The dipole moment μ_z of propylene oxide from energy bounds alone

Propylene oxide, C₃H₆O, has the SMILES CC1CO1, whose order numbers its heavy atoms. The conformer taken has these (x, y, z) in Å: C1 (0.20, −0.27, 1.21), C2 (−0.50, −0.17, −0.12), C3 (0.11, 0.52, −1.27), O4 (0.08, −0.91, −1.21), H on C1 (−0.12, 0.54, 1.88), H on C1 (−0.05, −1.22, 1.70), H on C1 (1.28, −0.22, 1.09), H on C2 (−1.59, −0.22, −0.09), H on C3 (−0.52, 0.98, −2.03), H on C3 (1.10, 0.98, −1.16). Ĥ is the Coulomb Hamiltonian of 8 electrons (24 more are frozen) in 7 orbitals: 13a² 14a² 15a² 16a² of Hartree–Fock (RHF) in cc-pVDZ, and the span of their 3 most occupied MP2 natural virtuals. Its rounded integrals define a finite-basis problem, not the continuum one. Energies are in mEh, with totals counted from E(RHF) = −191.921 Eh. The Fock levels are 13a −522 (31% on H), 14a −514 (32% on H), 15a −441 (71% on O4), 16a −427 (30% on C3), 17a 458 (37% on C3), 18a 708 (47% on O4) and 19a 952. Percentages are uncertified weights of orbitals on atoms (all H together) and, below, of vectors in excitations i → a of the RHF determinant (only the largest are listed).

ψ is the lowest of 490 ¹A states (in C₁), and A is the dipole moment μ_z, Σqz over all charges q, about the centre of nuclear charge (in D). Operators are projected on these states. Enclose ⟨A⟩ in ψ from the concavity of the lowest energy of Ĥ + λA, using a sharp floor under the second level and these trial states, found anew at each λ in fixed orbitals: configuration interaction truncated by excitation rank. Bounds are rounded outwards. Widths are taken from the printed bounds; other table entries, intermediate steps and diagnostics use unrounded values.

As exceptions, the worked example's bounds on ⟨A⟩, its δ, each λ* and ratios quoted in the text come from the printed numbers. The Ritz bound U is rounded up, and Temple's L down.

Shell by shell, RHF gives −5.535 (frozen electrons) + 2×0.057 (13a) − 2×1.144 (14a) + 2×3.046 (15a) + 2×1.399 (16a) ≈ 1.18. A's spectrum lies between A₋ = −6.7 and A₊ = 25.8. With ψ as a trial state, the lowest ¹A level of Ĥ + λ(A − 1.2) obeys E₀(λ) ≤ E₀(0) + λ(⟨A⟩ − 1.2). So ⟨A⟩ is enclosed by a Ritz bound U ≥ E₀(0) and Temple's L = E − σ²/(β − E) ≤ E₀(±λ), where E and σ are a trial state's mean energy and spread. β is the second level (at λ = 0, 92% 15a → 17a) rounded down, and is proved by an untimed Cholesky factorization after lifting the lowest state. λ is in mEh per D.

CISDT (255 functions) has U = −36.41. At λ = 20, L = −41.556 − 42.443²/(426 + 41.556) ≈ −45.41, so ⟨A⟩ ≥ 1.2 + (−45.41 + 36.41)/20 ≈ 0.7. At λ = −20, L = −44.908 − 48.337²/(442 + 44.908) ≈ −49.71, so ⟨A⟩ ≤ 1.2 + (−36.41 + 49.71)/20 ≈ 1.9.
λ | E | σ | β | L | ⟨A⟩
−100 | −239.92 | 54.4 | 52 | −250.07 | ≤ 3.4
−50 | −86.13 | 50.5 | 342 | −92.09 | ≤ 2.4
−20 | −44.91 | 48.3 | 442 | −49.71 | ≤ 1.9
−10 | −38.87 | 47.2 | 452 | −43.40 | ≤ 1.9
−5 | −37.20 | 46.5 | 452 | −41.62 | ≤ 2.3
0 | −36.41 | 45.7 | 451 | −40.71 | –
5 | −36.47 | 45.0 | 447 | −40.66 | ≥ 0.3
10 | −37.37 | 44.2 | 441 | −41.45 | ≥ 0.6
20 | −41.56 | 42.4 | 426 | −45.41 | ≥ 0.7
50 | −71.71 | 37.3 | 354 | −74.98 | ≥ 0.4
100 | −169.94 | 33.3 | 180 | −173.11 | ≥ −0.2

Summed over excited states, the uncertified curvature −E₀″(0) is χ = 2×2.51²/606 (92% 16a → 17a) + 2×0.746²/799 (59% 16a → 18a) + 2×1.22²/853 (53% 14a → 18a) + 2×1.10²/1174 (42% 13a → 19a) + … ≈ 0.0341. If the uncertainty δ = U − L(0) = 4.30 and χ stayed constant, ±λ would give a width of 2δ/λ + χλ, which is least, 1.1, at λ* = √(8.60/0.0341) ≈ 16. Of the actual 1.2, rounding aside, about 61% comes from curvature, 34% from the errors of L and the rest from the error of U.

For each trial space, trying round λ in a range set by λ*, the excitation gap and A's spread, and with the width in units of 0.0927, the distance from RHF's 1.1839 to the uncertified true 1.2766:
trial | dimension | ms each | δ | λ* | best λ tried | lower | upper | width
RHF | 1 | <0.1 | 170 | 100 | ±50 | −6 | 8 | 150
CISD | 91 | 0.5 | 5.7 | 18 | ±20 | 0.5 | 2.0 | 16
CISDT | 255 | 2 | 4.3 | 16 | ±20 | 0.7 | 1.9 | 13
CISDTQ | 420 | 7 | 0.092 | 2.3 | ±2 | 1.19 | 1.36 | 1.8
CISDTQ5 | 480 | 10 | 0.015 | 0.94 | ±1 | 1.245 | 1.309 | 0.69

From CISDT to CISDTQ5, δ shrinks 290-fold and the width 19-fold. The RHF value, 1.1839, is first excluded by CISDTQ, and CISDTQ5 proves that correlation in this space raises ⟨A⟩ by 0.061 to 0.126 D. ⟨A⟩ is positive, as CISD is the first to prove. Of the uncertified shift, 0.0927, changes of occupation (chiefly 15a −0.012, 16a −0.015, 17a +0.017, 18a +0.010 and 19a +0.012) supply 0.0640. The other 0.0287 is off-diagonal, A_pq times the density matrix, with its largest terms from 16a–18a (2×0.671×0.0147 ≈ 0.020), 16a–17a (2×1.92×0.00314 ≈ 0.012) and 15a–19a (2×0.627×(−0.00691) ≈ −0.0087).

Varying C1–C2 (moving its two sides rigidly), with new orbitals but λ kept near its best value above, CISDTQ5 gives:
C1–C2 | RHF value | β − U | δ | λ | lower | upper
1.30 Å | 1.264 | 501 | 0.020 | ±1 | 1.331 | 1.406
1.51 Å | 1.184 | 488 | 0.015 | ±1 | 1.245 | 1.309
1.80 Å | 1.127 | 481 | 0.010 | ±0.5 | 1.085 | 1.162
2.00 Å | 1.109 | 447 | 0.021 | ±0.5 | 0.98 | 1.12
2.40 Å | 1.099 | 317 | 0.11 | ±1 | 0.76 | 1.12

So ⟨A⟩ falls at each step up to 1.80 Å.